The dipole moment μ_x of 2-oxazolidinone from energy bounds alone

2-Oxazolidinone, C₃H₅NO₂, has the SMILES O=C1NCCO1, whose order numbers its heavy atoms. The conformer taken has these (x, y, z) in Å: O1 (0.07, 0.07, −2.65), C2 (0, −0.03, −1.45), N3 (−0.22, 0.97, −0.52), C4 (0.11, 0.51, 0.82), C5 (−0.11, −1.00, 0.63), O6 (0.12, −1.22, −0.77), H on N3 (−0.02, 1.92, −0.82), H on C4 (−0.55, 0.94, 1.58), H on C4 (1.15, 0.74, 1.10), H on C5 (0.58, −1.62, 1.20), H on C5 (−1.14, −1.29, 0.87). Ĥ is the Coulomb Hamiltonian of 8 electrons (38 more are frozen) in 7 orbitals: 20a² 21a² 22a² 23a² of Hartree–Fock (RHF) in cc-pVDZ, and the span of their 3 most occupied MP2 natural virtuals. Its rounded integrals define a finite-basis problem, not the continuum one. Energies are in mEh, with totals counted from E(RHF) = −320.732 Eh. The Fock levels are 20a −528 (34% on O6), 21a −455 (46% on O6), 22a −448 (76% on O1), 23a −412 (58% on N3), 24a 422 (58% on C2), 25a 738 and 26a 889. Percentages are uncertified weights of orbitals on atoms and, below, of vectors in excitations i → a of the RHF determinant (only the largest are listed).

ψ is the lowest of 490 ¹A states (in C₁), and A is the dipole moment μ_x, Σqx over all charges q, about the centre of nuclear charge (in D). Operators are projected on these states. Enclose ⟨A⟩ in ψ from the concavity of the lowest energy of Ĥ + λA, using a sharp floor under the second level and these trial states, found anew at each λ in fixed orbitals: configuration interaction truncated by excitation rank. Bounds are rounded outwards. Widths are taken from the printed bounds; other table entries, intermediate steps and diagnostics use unrounded values.

As exceptions, the worked example's bounds on ⟨A⟩, its δ, each λ* and ratios quoted in the text come from the printed numbers. The Ritz bound U is rounded up, and Temple's L down.

Shell by shell, RHF gives −0.0057 (frozen electrons) − 2×0.2026 (20a) + 2×0.0217 (21a) − 2×0.2621 (22a) + 2×0.5204 (23a) ≈ 0.149. A's spectrum lies between A₋ = −2.95 and A₊ = 1.92. With ψ as a trial state, the lowest ¹A level of Ĥ + λ(A − 0.15) obeys E₀(λ) ≤ E₀(0) + λ(⟨A⟩ − 0.15). So ⟨A⟩ is enclosed by a Ritz bound U ≥ E₀(0) and Temple's L = E − σ²/(β − E) ≤ E₀(±λ), where E and σ are a trial state's mean energy and spread. β is the second level (at λ = 0, 93% 22a → 24a) rounded down, and is proved by an untimed Cholesky factorization after lifting the lowest state. λ is in mEh per D.

CISDT (255 functions) has U = −37.92. At λ = 50, L = −40.901 − 39.997²/(419 + 40.901) ≈ −44.38, so ⟨A⟩ ≥ 0.15 + (−44.38 + 37.92)/50 ≈ 0.02. At λ = −50, L = −39.537 − 39.488²/(405 + 39.537) ≈ −43.05, so ⟨A⟩ ≤ 0.15 + (−37.92 + 43.05)/50 ≈ 0.26.
λ | E | σ | β | L | ⟨A⟩
−200 | −67.84 | 38.1 | 349 | −71.33 | ≤ 0.32
−100 | −45.31 | 39.0 | 391 | −48.80 | ≤ 0.26
−50 | −39.54 | 39.5 | 405 | −43.05 | ≤ 0.26
−20 | −38.04 | 39.7 | 412 | −41.56 | ≤ 0.34
−10 | −37.89 | 39.8 | 414 | −41.40 | ≤ 0.50
0 | −37.92 | 39.8 | 415 | −41.43 | –
10 | −38.14 | 39.9 | 416 | −41.65 | ≥ −0.23
20 | −38.54 | 39.9 | 418 | −42.04 | ≥ −0.06
50 | −40.90 | 40.0 | 419 | −44.38 | ≥ 0.02
100 | −48.94 | 40.0 | 417 | −52.37 | ≥ 0.00
200 | −82.12 | 40.2 | 389 | −85.56 | ≥ −0.09

Summed over excited states, the uncertified curvature −E₀″(0) is χ = 2×0.435²/579 (86% 23a → 24a) + 2×0.210²/693 (95% 20a → 24a) + 2×0.565²/858 (56% 21a → 25a) + 2×0.184²/881 (52% 23a → 25a) + … ≈ 0.00183. If the uncertainty δ = U − L(0) = 3.51 and χ stayed constant, ±λ would give a width of 2δ/λ + χλ, which is least, 0.23, at λ* = √(7.02/0.00183) ≈ 62. Of the actual 0.24, rounding aside, about 52% comes from the errors of L, 40% from curvature and the rest from the error of U.

For each trial space, trying round λ in a range set by λ*, the excitation gap and A's spread, and with the width in units of 0.0115, the distance from RHF's 0.1492 to the uncertified true 0.1377:
trial | dimension | ms each | δ | λ* | best λ tried | lower | upper | width
RHF | 1 | <0.1 | 170 | 430 | ±200 | −1.2 | 1.6 | 240
CISD | 91 | 1 | 4.5 | 70 | ±50 | −0.02 | 0.29 | 27
CISDT | 255 | 4 | 3.5 | 62 | ±50 | 0.02 | 0.26 | 21
CISDTQ | 420 | 10 | 0.025 | 5.2 | ±5 | 0.128 | 0.148 | 1.7
CISDTQ5 | 480 | 17 | 0.011 | 3.5 | ±5 | 0.130 | 0.145 | 1.3

From CISDT to CISDTQ5, δ shrinks 320-fold and the width 16-fold. The RHF value, 0.1492, is first excluded by CISDTQ, and CISDTQ5 proves that correlation in this space lowers ⟨A⟩ by 0.004 to 0.020 D. ⟨A⟩ is positive, as CISDT is the first to prove. Of the uncertified shift, −0.0115, changes of occupation (chiefly 21a −0.011, 22a −0.016, 23a −0.012, 24a +0.023 and 26a +0.015) supply −0.0071. The other −0.0044 is off-diagonal, A_pq times the density matrix, with its largest terms from 23a–24a (2×0.356×(−0.0120) ≈ −0.0085) and 21a–23a (2×0.140×0.00906 ≈ 0.0025).

Varying O1–C2 (moving its two sides rigidly), with new orbitals but λ kept near its best value above, CISDTQ5 gives:
O1–C2 | RHF value | β − U | δ | λ | lower | upper
1.10 Å | 0.197 | 532 | 0.0039 | ±2 | 0.1823 | 0.1899
1.21 Å | 0.149 | 453 | 0.011 | ±5 | 0.130 | 0.145
1.40 Å | 0.072 | 393 | 0.014 | ±5 | 0.067 | 0.083
1.60 Å | 0.022 | 368 | 0.59 | ±20 | −0.05 | 0.11
1.90 Å | 0.032 | 175 | 0.66 | ±20 | −0.10 | 0.08

So ⟨A⟩ falls at each step up to 1.40 Å.